Onsager's bound for 5 line charges in a round harmonic trap

5 classical line charges (or point vortices) move in a plane: 3 of kind A (charge q = 1, stiffness s = 1) and 2 of kind B (charge q = 1, stiffness s = 3). A pair at distance r has the energy −qq′ ln r, and the trap gives each particle qsρ²/2, where ρ is its distance from the centre. Enclose the lowest energy E₀.

Bounds are rounded outwards (lower ones down, upper ones up). Percentage gaps come from the printed bounds.

Onsager's idea is to smear each charge over a disc of radius a. By Newton's theorem that can only lower the repulsions, and it adds the self-energy q²(1/8 − ½ ln a). The result is a charged fluid, whose energy is convex in its density, so it can't lie below the fluid's equilibrium.

The fluid. A layer that encloses the charge y balances at ρ² = y/s, and adds (y/2)(1 − ln(y/s)) per unit charge, whose integral is y²(3/8 − ¼ ln(y/s)). Stiffer kinds lie inside, with empty gaps between them.
kind | y | ρ | energy
B | 0 to 2 | 0 to 0.816 | 1.905
A | 2 to 5 | 1.414 to 2.236 | −1.491
The total is 0.414.

Smearing also raises a particle's trap energy by (1/4)qsa². The two costs are least at a² = q/s, when the disc has the fluid's density, and then total q²(3/8 − ½ ln a). The table uses the unrounded a.
kind | a | cost each | cost in all
A | 1 | 0.375 | 1.125
B | 0.5774 | 0.64965 | 1.299
Subtracting 2.424 gives E₀ ≥ −2.010.

The best of 300 numerical descents gives −2.010 ≤ E₀ ≤ −1.417. Its particles lie at these ρ:
kind | fluid | crystal | 2a | median distance to the nearest particle of any kind
A | 1.41–2.24 | 3 at 1.71–1.72 | 2.00 | 1.47
B | 0.00–0.82 | 2 at 0.44 | 1.15 | 0.86

Overlapping discs account for 1.6% of the gap (uncertified, from unrounded values): 2 AB pairs within 1.58, the closest at 1.47 (under 0.1%) and 1 BB pair within 1.15, the closest at 0.86 (1.6%). The rest is the smeared crystal's energy above the fluid's. Relative to Σq² = 5, the gap is 12%. Other shapes, each at its best size, do no better:
smearing | lower bound | gap
hollow rings | −2.252 | 17%
Gaussian clouds | −2.107 | 14%
discs of one radius, 0.745 | −2.196 | 16%